A particle in a polyiamond of 31 triangles

·· ·· ·· ·· ·· ·· ▲A ·· ·· ··
·· ·· ·· ▲B ▼C ▲D ▼E ▲F ·· ··
·· ▼G ▲H ▼I ▲J ▼K ▲L ▼M ▲N ▼O
▼P ▲Q ▼R ▲S ▼T ▲U ▼V ▲W ▼X ▲Y
·· ·· ·· ▼Z ·· ▼a ▲b ▼c ▲d ▼e

These equilateral triangles of side 1 are joined along their common edges. Bound the lowest eigenvalue λ₁ of the continuum −∇² with hard walls. Then enclose the next levels.

Bounds are rounded outwards (lower ones down, upper ones up), and the tabulated levels μ are rounded down. Gaps and ratios come from the printed bounds.

The area is 31√3/4, so Faber–Krahn gives λ₁ ≥ 1.353. Along the three lattice directions, chord lengths ℓ are at most (5, 4, 4) in J, K and T; (5, 4, 3) in I, L, M, N, S, U, V, W and X; (4, 4, 3) in D and E. Each chord costs at least π²/ℓ², |∇ψ|² is 2/3 of the three squared derivatives' sum, and no triangle, listed or not, has a smaller Σ1/ℓ² than the first, so λ₁ ≥ (2π²/3)(1/25 + 1/16 + 1/16) ≥ 1.085.

Crouzeix–Raviart functions are linear on each triangle and match only at edge midpoints. Their lowest level μ obeys μu = 16u − 4s, where s sums u over the other edges of an edge's two triangles. By Collatz–Wielandt, the largest s/u for any positive u on the 37 inner edges bounds μ from below:

edge | u | s | s/u ≤
AE | 21 | 45 + 31 = 76 | 3.620
BC | 22 | 39 + 39 = 78 | 3.546
BI | 39 | 22 + 48 + 71 = 141 | 3.616
CD | 39 | 22 + 45 + 72 = 139 | 3.565
DE | 45 | 21 + 39 + 72 + 31 = 163 | 3.623
DK | 72 | 39 + 45 + 87 + 90 = 261 | 3.625
EF | 31 | 21 + 45 + 46 = 112 | 3.613
FM | 46 | 31 + 78 + 56 = 165 | 3.587
GH | 24 | 48 + 39 = 87 | 3.625
HI | 48 | 39 + 24 + 39 + 71 = 173 | 3.605
HR | 39 | 24 + 48 + 25 + 44 = 141 | 3.616
IJ | 71 | 39 + 48 + 87 + 82 = 256 | 3.606
JK | 87 | 72 + 71 + 82 + 90 = 315 | 3.621
JT | 82 | 71 + 87 + 64 + 76 = 298 | 3.635
KL | 90 | 72 + 87 + 78 + 90 = 327 | 3.634
LM | 78 | 46 + 90 + 90 + 56 = 282 | 3.616
LV | 90 | 90 + 78 + 81 + 78 = 327 | 3.634
MN | 56 | 46 + 78 + 29 + 49 = 202 | 3.608
NO | 29 | 56 + 49 = 105 | 3.621
NX | 49 | 56 + 29 + 59 + 34 = 178 | 3.633
PQ | 7 | 25 | 3.572
QR | 25 | 39 + 7 + 44 = 90 | 3.600
RS | 44 | 39 + 25 + 64 + 30 = 158 | 3.591
ST | 64 | 82 + 44 + 30 + 76 = 232 | 3.625
SZ | 30 | 44 + 64 = 108 | 3.600
TU | 76 | 82 + 64 + 81 + 49 = 276 | 3.632
UV | 81 | 90 + 76 + 49 + 78 = 293 | 3.618
Ua | 49 | 76 + 81 + 21 = 178 | 3.633
VW | 78 | 90 + 81 + 59 + 52 = 282 | 3.616
WX | 59 | 49 + 78 + 52 + 34 = 213 | 3.611
Wc | 52 | 78 + 59 + 27 + 25 = 189 | 3.635
XY | 34 | 49 + 59 + 13 = 121 | 3.559
Ye | 13 | 34 + 11 = 45 | 3.462
ab | 21 | 49 + 27 = 76 | 3.620
bc | 27 | 52 + 21 + 25 = 98 | 3.630
cd | 25 | 52 + 27 + 11 = 90 | 3.600
de | 11 | 13 + 25 = 38 | 3.455

So μ ≥ 16 − 4×189/52 = 19/13, from Wc. Liu's bound 1/λ₁ ≤ 1/μ + (0.1893h)² allows for what such functions miss on triangles of side h. With h = 1 it gives λ₁ ≥ 1.388. From above, take a continuous piecewise linear ψ with these values on the lattice with h = 1/2, where dots lie on the wall:

                             ·
                           ·   ·
                 ·   ·   ·   3   ·
               ·   5   8   9   7   ·
     ·   ·   ·   7  13  15  14   9   ·   ·   ·
       ·   2   7  13  18  20  17  10   4   ·
 ·   ·   ·   5  11  16  20  20  16   9   ·
   ·   0   2   6   9  13  17  17  13   6   ·
     ·   ·   ·   3   ·   9  13  12   8   3   ·
               ·   ·   ·   5   7   6   3   ·
                 ·       ·   ·   ·   ·   ·

With Σψ² = 5506 and Σψψ′ = 14641 over neighbouring pairs, λ₁ ≤ 32(16518 − 14641)/(16518 + 14641) ≤ 1.928. On finer meshes, the same two methods give:

h | edges | μ | lower | upper | gap/upper | time
1/2 | 167 | 1.6853 | 1.660 | 1.918 | 13% | 10 ms
1/4 | 706 | 1.745 | 1.738 | 1.829 | 5.0% | 30 ms
1/8 | 2900 | 1.768 | 1.766 | 1.799 | 1.8% | 50 ms
1/16 | 11752 | 1.7767 | 1.776 | 1.789 | 0.73% | 0.8 s (also bounding λ₂ to λ₉)

The finest mesh also proves λ₂ ≥ ρ = 3.56. For a normalized trial state u of energy Λ < ρ and a field σ with div σ = −Λu, let η² = ∫|σ − ∇u|². Lehmann–Goerisch gives 1/λ₁ ≤ 1/Λ + ρη²/(Λ²(ρ − Λ)).

degree | triangles | η² | lower | upper Λ | gap/upper | time
2 | 124 | 0.0223 | 1.754 | 1.7984 | 2.5% | 20 ms
4 | 124 | 0.0053 | 1.775 | 1.786 | 0.62% | 20 ms
2 | 264, graded | 0.00322 | 1.7788 | 1.7853 | 0.36% | 20 ms
4 | 404, graded | 2.57×10⁻⁵ | 1.782372 | 1.782424 | 0.0029% | 50 ms

With λ₆ ≥ 8.96 and five trial states of degree 4, the matrix form of the same bound gives:

level | Liu, h = 1/16 | lower | upper | upper over λ₁'s
2 | 3.562 | 3.57164 | 3.57174 | 2.00
3 | 4.852 | 4.87203 | 4.87234 | 2.73
4 | 6.618 | 6.64269 | 6.64322 | 3.73
5 | 7.222 | 7.24561 | 7.24616 | 4.07